Width of the first band of the optical superlattice 8 cos 2x + 8 cos 4x

An atom on the infinite line has H = −d²/dx² + V with V = 8 cos 2x + 8 cos 4x, of period π, in recoil units. Bound the width of band 1, counting the lowest as 1.

Bounds are rounded outwards (lower ones down, upper ones up). Percentages, and bounds on the width for this V, come from the printed numbers.

V is even, so by Floquet theory gap n lies between the levels aₙ and bₙ that grow out of cos nx and sin nx. Band 1 runs from a₀ to min(a₁, b₁), and bounding all three as below shows that these are a₀ and b₁. Subdividing the period proves V ≥ v = −9.01, against −16 from the amplitudes alone.

a₀ is the lowest level among 1, cos 2x, cos 4x, …, where
V × 1 = 8 cos 2x + 8 cos 4x
V cos 2x = 4 + 4 cos 2x + 4 cos 4x + 4 cos 6x
V cos 4x = 4 + 4 cos 2x + 4 cos 6x + 4 cos 8x
V cos 6x = 4 cos 2x + 4 cos 4x + 4 cos 8x + 4 cos 10x
Twice the mean of f(H − E)g, for f and g up to cos 6x, is the matrix

  [−2E, 8, 8, 0]
  [8, 8 − E, 4, 4]
  [8, 4, 16 − E, 4]
  [0, 4, 4, 36 − E]

At E = −3.6609 its pivots in Gaussian elimination (exact in sign) are 7.32, 2.92, 3.22 and −0.00426. As one is negative, min–max gives a₀ < −3.6609. On the omitted waves H − E ≥ q² + v − E, where q ≥ 8 is the wave number. So the Schur complement is at least the matrix minus Σ uuᵀ/(q² + v − E), with u each wave's column of couplings. For the lower bound take E = −3.6664:

omitted | u | denominator
cos 8x | (0, 0, 4, 4) | 64 − 9.01 + 3.6664 = 58.6564
cos 10x | (0, 0, 0, 4) | 100 − 9.01 + 3.6664 = 94.6564

The entries that change are
(3, 3): 19.6664 − 16/58.6564 ≈ 19.393625
(3, 4): 4 − 16/58.6564 ≈ 3.727225
(4, 4): 39.6664 − 16/58.6564 − 16/94.6564 ≈ 39.224593

The pivots become 7.33, 2.94, 3.06 and 0.0114. As none is negative, a₀ ≥ −3.6664.

b₁ is the lowest level among sin x, sin 3x, sin 5x, …, where
V sin x = −4 sin x + 4 sin 5x
V sin 3x = 4 sin 5x + 4 sin 7x
V sin 5x = 4 sin x + 4 sin 3x + 4 sin 7x + 4 sin 9x
V sin 7x = 4 sin 3x + 4 sin 5x + 4 sin 9x + 4 sin 11x
Up to sin 7x the matrix is

  [−3 − E, 0, 4, 0]
  [0, 9 − E, 4, 4]
  [4, 4, 25 − E, 4]
  [0, 4, 4, 49 − E]

At E = −3.5888 its pivots are 0.589, 12.6, 0.144 and −0.432. As one is negative, b₁ < −3.5888. For the lower bound take E = −3.5929:

omitted | u | denominator
sin 9x | (0, 0, 4, 4) | 81 − 9.01 + 3.5929 = 75.5829
sin 11x | (0, 0, 0, 4) | 121 − 9.01 + 3.5929 = 115.5829

The entries that change are
(3, 3): 28.5929 − 16/75.5829 ≈ 28.381212
(3, 4): 4 − 16/75.5829 ≈ 3.788312
(4, 4): 52.5929 − 16/75.5829 − 16/115.5829 ≈ 52.242783

The pivots become 0.593, 12.6, 0.125 and 0.119. As none is negative, b₁ ≥ −3.5929.

So 0.068 ≤ b₁ − a₀ ≤ 0.0776. With other numbers of waves in each sector:

waves | a₀ | b₁ | uncertainty/width | time
1 | [−9.4, 0.1] | [−3.81, −2.99] | 1.4×10⁴% | 2 ms
2 | [−4.2, −2.9] | [−3.87, −2.99] | 2973% | 3 ms
3 | [−3.72, −3.52] | [−3.5941, −3.5857] | 284% | 3 ms
4 | [−3.6664, −3.6609] | [−3.5929, −3.5888] | 13% | 2 ms
5 | [−3.66588, −3.66513] | [−3.592481, −3.592449] | 1.1% | 2 ms
6 | [−3.6658112, −3.6658069] | [−3.5924783, −3.5924745] | 0.011% | 2 ms
7 | [−3.66581096, −3.66581034] | [−3.59247810, −3.59247806] | 0.00090% | 3 ms

The width therefore lies in [0.07333224, 0.07333290], about 7.3% of the free value 1 − 0. Against b₁ ≈ −3.592478, the upper bound from four waves, −3.588825, is 0.003653 too high and the lower one, −3.592894, is 0.000416 too low. Using the smallest denominator throughout would leave it 0.000420 too low. Aronszajn's projection of V − v on the same waves leaves it 0.000190 too low.

A band's Wannier function is centred on x = 0 if its two edges have the same parity, and on π/2 otherwise (Kohn, Zak). Certified with up to 24 waves, and rounded outwards:

band | bottom | top | centre
1 | a₀ ≥ −3.666 | b₁ ≤ −3.592 | π/2
2 | a₁ ≥ −1.398 | b₂ ≤ −1.212 | π/2
3 | a₂ ≥ 6.966 | b₃ ≤ 7.878 | π/2

Changing one amplitude:

amplitude of cos 4x | width of band 1
−8 | [0.00317, 0.00318]
0 | [0.0213, 0.0214]
4 | [0.0468, 0.0469]
8 | [0.0733, 0.0734]
16 | [0.0666, 0.0667]
24 | [0.0367, 0.0368]